An infinite octahedral (1T) layer of SrI₂, with a cell of 9.2 bohr and model ions

The sheet has two axes of 9.2 bohr at 120°, and each cell holds Sr at (0, 0, 0) and I at ±(1/3, 2/3, 3.45), given as two fractions of those axes and a height z in bohr. The atoms are clamped model ions, with Z = 2, r_c = 1.95 for Sr, and Z = 7, r_c = 1 for I. They repel as point charges, and attract an electron by −Z[erf(2r/r_c + 2) + erf(2r/r_c − 2)]/2r. Electrons, N = 16 per cell, move in all of three-dimensional space with kinetic energy p²/2 and repulsion 1/r (atomic units). Bound the ground-state energy per cell, e, in the limit of large periodic supercells. Then do the same for a second geometry (sheet of corner-sharing squares), with N = 16. That sheet has two perpendicular axes of 11.8 bohr, and each cell holds Sr at (0, 0, 0) and I at (1/2, 0, 0), (0, 1/2, 0), given as two fractions of those axes and a height z in bohr.

Bounds are rounded outwards (lower ones down, upper ones up). Gaps, percentages and bounds on energy differences come from the printed numbers.

From below. Replace the repulsion by erf(r/s)/r with s = 1.7, which is smaller and has a positive Fourier transform. Its energy then lies above its tangent at any reference charge (Onsager). Neutralize each ion by Gaussian clouds ∝ exp(−r²/w²), with the charges Sr 2 (w = 4.2); I 7 (w = 1.9). The electrons become independent, and a cloud of charge q adds q erf(r/√(w² + s²))/r to its ion's potential, which makes it short-ranged:

r | 0.5 | 1 | 2 | 3 | 5
Sr | 0.43 | 0.32 | −0.061 | −0.19 | −0.047
I | 2.0 | −0.55 | −0.93 | −0.22 | −0.0078

The constants per cell are −N/(s√π) = −5.310 for the electrons' self-energy, −17.754 for the clouds', and 0.966 from the leftover repulsions Σqq′ erfc(d/√(w² + w′² + s²))/d between sites at distance d. They come from these pairs, at unrounded d:

pair | d | number per cell | energy
Sr–I | 6.334 | 6 | 0.906
I–I | 8.708 | 3 | 0.002
Sr–Sr | 9.200 | 3 | 0.046
I–I | 9.200 | 6 | 0.001
Sr–I | 11.17 | 6 | 0.010
others | – | – | 0.0006

Neumann walls can only lower the levels, so cut space at a centred slab of thickness 18. Outside it the potential exceeds −0.0039, so nothing there lies below the Fermi level, −0.236. Each screened ion's potential is negative from the walls on, so adding its mirror images lowers the potential inside and makes it periodic. Those bands are certified with 1964 cosine and plane waves, where a Schur complement for the others costs 0.036, and on 81 k-points, where concavity in k costs 0.020. With both allowances they sum to at least −5.405, and the occupied ones, with all but the farthest waves' part of that complement, are:

band | near k = 0 | sampled range | electrons | energy
1 | −0.594 | −0.594 to −0.588 | 2 | −1.182
2 | −0.589 | −0.589 to −0.588 | 2 | −1.176
3 | −0.266 | −0.274 to −0.265 | 2 | −0.538
4 | −0.244 | −0.269 to −0.244 | 2 | −0.525
5 | −0.244 | −0.265 to −0.244 | 2 | −0.507
6 | −0.239 | −0.255 to −0.239 | 2 | −0.495
7 | −0.239 | −0.245 to −0.239 | 2 | −0.485
8 | −0.238 | −0.241 to −0.236 | 2 | −0.476
The energies total −5.384. Concavity, the farthest waves and rounding take off another 0.021.

From above. Take Bloch orbitals that vanish on the walls (1843 waves, periodic parts frozen around each of 25 k-points). Confining the electric field to the slab can only raise its energy (Thomson), which bounds the electrostatics by an Ewald sum over mirror images, whose cores only repel. The freezing damps exchange at separation r by no more than a factor 1 − (r/21)², and what lies beyond is negative and dropped.

trial state | kinetic | ions and Hartree ≤ | exchange ≤ | e ≤ | time
unpolarized | 6.741 | −25.615 | −4.471 | −23.34 | 39 s

The lower bound depends on the clouds as follows, each with its own s. The sums list the three constants in the order above, and gaps are relative to the trial state's exchange energy.

clouds | s | constants + bands | e ≥ | gap to −23.34, over 4.471 | time
points (w = 0) | 2.6 | −3.472 − 22.134 + 0.008 − 4.878 | −30.48 | 160% | 38 s
Sr 2 (w = 4.2); I 7 (w = 1.9) | 1.7 | −5.310 − 17.754 + 0.966 − 5.405 | −27.51 | 93% | 28 s

At fixed clouds, s trades two losses, measured here in the best trial state: the dropped repulsion erfc(r/s)/r, mirror images included, and the energy of the density's fluctuations about its mean.

s | dropped repulsion | fluctuations | constants + bands | e ≥
0.77 | 0.411 | 7.61 | −11.723 − 20.158 + 0.778 − 1.111 | −32.22
1.2 | 0.987 | 3.79 | −7.523 − 19.161 + 0.846 − 2.515 | −28.36
1.7 | 1.92 | 2.03 | −5.310 − 17.754 + 0.966 − 5.405 | −27.51
2.1 | 2.82 | 1.34 | −4.299 − 16.571 + 1.096 − 8.195 | −27.97
2.5 | 3.80 | 0.937 | −3.611 − 15.415 + 1.266 − 11.110 | −28.87

The walls can also be moved in. The spreads are the electrons' uncertified rms z.

slab | potential outside ≥ | e ≥ (Neumann) | spread | e ≤ (Dirichlet) | spread
14 | −0.11 | −27.62 | 3.66 | −23.20 | 3.53
16 | −0.022 | −27.52 | 3.60 | −23.32 | 3.59
18 | −0.0039 | −27.51 | 3.58 | −23.34 | 3.61

So −27.51 ≤ e ≤ −23.34, a gap of 0.261 per electron. Per cell it is 93% of the trial exchange energy and 18% of the upper bound's size. Narrowing the slab to 14 costs 0.11 below and 0.14 above. At s = 1.7 the two losses make up 46.0% and 48.7% of the gap, and the band sum's allowances 1.3%, which leaves 4.0% for the rest.

The second sheet. With s = 1.7 and the clouds Sr 2 (w = 4.1); I 7 (w = 1.9), the pair terms include 0.797 from 4 Sr–I at 5.900, 0.005 from 4 I–I at 8.344 and 0.004 from 2 Sr–Sr at 11.80. In a slab of 11, the floor outside is −0.035 and the bands fill to −0.209:

band | parity | near k = 0 | sampled range | electrons | energy
1 | even in z | −0.582 | −0.582 to −0.579 | 2 | −1.160
2 | even in z | −0.575 | −0.578 to −0.575 | 2 | −1.154
3 | even in z | −0.271 | −0.285 to −0.271 | 2 | −0.552
4 | even in z | −0.268 | −0.268 to −0.247 | 2 | −0.518
5 | even in z | −0.223 | −0.244 to −0.223 | 2 | −0.467
6 | odd in z | −0.234 | −0.234 to −0.228 | 2 | −0.462
7 | odd in z | −0.223 | −0.228 to −0.223 | 2 | −0.452
8 | even in z | −0.220 | −0.222 to −0.209 | 2 | −0.435
The energies total −5.200. Concavity, the farthest waves and rounding take off another 0.033.

trial state | kinetic | ions and Hartree ≤ | exchange ≤ | e ≤ | time
unpolarized | 6.824 | −25.617 | −4.484 | −23.27 | 10 s

clouds | s | constants + bands | e ≥ | gap to −23.27, over 4.484 | time
points (w = 0) | 2.6 | −3.472 − 22.134 + 0.013 − 4.887 | −30.48 | 161% | 5 s
Sr 2 (w = 4.1); I 7 (w = 1.9) | 1.7 | −5.310 − 17.763 + 0.807 − 5.233 | −27.50 | 94% | 5 s

s | dropped repulsion | fluctuations | constants + bands | e ≥
0.77 | 0.415 | 7.60 | −11.723 − 20.167 + 0.656 − 1.225 | −32.46
1.2 | 0.997 | 3.78 | −7.523 − 19.170 + 0.711 − 2.364 | −28.35
1.7 | 1.94 | 2.03 | −5.310 − 17.763 + 0.807 − 5.233 | −27.50
2.1 | 2.85 | 1.34 | −4.299 − 16.579 + 0.911 − 8.010 | −27.98
2.5 | 3.82 | 0.937 | −3.611 − 15.422 + 1.047 − 10.900 | −28.89

slab | potential outside ≥ | e ≥ (Neumann) | spread | e ≤ (Dirichlet) | spread
7 | −0.37 | −29.01 | some at the floor | −22.83 | 1.27
9 | −0.11 | −27.56 | 1.42 | −23.20 | 1.39
11 | −0.035 | −27.50 | 1.39 | −23.27 | 1.45

So −27.50 ≤ e ≤ −23.27, a gap of 0.264 per electron. Per formula unit, the second energy minus the first lies between −4.16 and 4.24, though the upper bounds alone differ by 0.07.